Rydberg blockade on a 17-site patch of the kagome lattice, at detuning Δ = 1

17 atoms sit on a triangular grid of spacing 1 (dots are empty):
   .   .   1   .   .
 .   .   .   2   .
   3   4   5   6   7
 8   .   9   .  10
  11  12  13  14  15
 .  16   .  17   .
A radius of 1.3 blockades 25 pairs. No such pair may be doubly excited. In units of half the Rabi frequency, H = −Σ σˣᵢ − Δk on the allowed configurations, where k counts excited atoms and Δ = 1. Bound the lowest energy E₀.

Bounds, including those on Hψ/ψ, ⟨k⟩ and the cliques' levels, are rounded outwards (lower ones down, upper ones up). Widths come from the printed bounds.

Keeping the blockade only inside the cliques {1,2}, {3,8}, {4,5,9}, {6,7,10}, {11,12,16}, {13,14,17}, {15} enlarges the space, which can only lower the energy. Each clique is then a superatom whose drive grows as √size, with lowest level −(1 + √(1 + 4×3))/2 > −2.303, −(1 + √(1 + 4×2))/2 = −2 and −(1 + √(1 + 4×1))/2 > −1.619, so E₀ ≥ −4×2.303 − 2×2 − 1.619 = −14.831.

Off-diagonal elements are ≤ 0, so E₀ ≥ min Hψ/ψ for any ψ > 0 (Barta). The N(k) configurations with k excitations leave at most F(k) atoms free to be excited. Take ψ = 0.86ᵏ. Then Hψ/ψ (last column) is lowest for an excited set that leaves the most free:
k | N | such a set | its free atoms | F | −k/0.86 − k − 0.86F ≥
0 | 1 | {} | {1…17} | 17 | −14.62
1 | 17 | {1} | {3…17} | 15 | −15.07
2 | 111 | {1,3} | {5,6,7,9…17} | 12 | −14.65
3 | 355 | {1,7,15} | {3,4,5,8,9,11,12,13,16,17} | 10 | −15.09
4 | 589 | {1,7,15,17} | {3,4,5,8,9,11,12,16} | 8 | −15.54
5 | 496 | {1,3,5,7,15} | {11,12,13,16,17} | 5 | −15.12
6 | 192 | {1,3,5,7,15,17} | {11,12,16} | 3 | −15.56
7 | 26 | {1,3,5,7,11,13,15} | {} | 0 | −15.14
So this ψ gives E₀ ≥ −15.56. From above, ψ = 0.95ᵏ weights the rows by N×0.9025ᵏ ≈ 1, 15.3, 90.4, 261, 391, 297, 104, 12.7. The unrounded weights give ⟨k⟩ ≥ 4.043, so E₀ ≤ −(1 + 2/0.95)⟨k⟩ ≤ −12.55.

Now let ψ be any function of k. Barta gives E₀ ≥ −15.29 if every ratio r(k) = ψ(k+1)/ψ(k) has F(k)r(k) ≤ 15.29 − k − k/r(k−1). Rounding each down:
  r(0) = 15.29/17 → 0.899
  r(1) = (15.29 − 1 − 1/0.899)/15 → 0.878
  r(2) = (15.29 − 2 − 2/0.878)/12 → 0.917
  r(3) = (15.29 − 3 − 3/0.917)/10 → 0.901
  r(4) = (15.29 − 4 − 4/0.901)/8 → 0.856
  r(5) = (15.29 − 5 − 5/0.856)/5 → 0.889
  r(6) = (15.29 − 6 − 6/0.889)/3 → 0.846
and finally 15.29 − 7 − 7/0.846 ≈ 0.016 ≥ 0. This is a tridiagonal eigenproblem with squared off-diagonals (k+1)F(k) = 17, 30, 36, 40, 40, 30, 21. Rayleigh's upper bound replaces F(k) by its mean (k+1)N(k+1)/N(k), giving 17, 2²×111/17 ≈ 26.1, 3²×355/111 ≈ 28.8, 4²×589/355 ≈ 26.5, 5²×496/589 ≈ 21.1, 6²×192/496 ≈ 13.9, 7²×26/192 ≈ 6.64.

Barta's and Rayleigh's bounds, each optimized separately, with parameters counted after symmetry and widths relative to the 6.1962 that driving provably gains below −7:
  ψ(k), from the two tridiagonal eigenvalues (7 parameters): [−15.2852, −12.5982], 43%
  a factor per excited atom (17 parameters, 0.2 s): [−14.4220, −13.1338], 21%
  × a function of k (23 parameters, 0.2 s): [−14.1035, −13.1401], 16%
  × a factor per free atom (35 parameters, 0.5 s): [−13.3936, −13.1916], 3.3%
  × pair factors at distance 2 in the blockade graph (59 parameters, 1 s): [−13.3697, −13.1920], 2.9%
  eigenvector (all 1787 configurations): [−13.1963, −13.1962]

Eigenvectors also give E₀ ≥ −12.1229 at Δ = 0.75 and −14.3573 at 1.25. By concavity in Δ, the ground state's ⟨k⟩ lies between 4(13.1962 − 12.1229) = 4.2932 and 4(14.3573 − 13.1962) = 4.6444.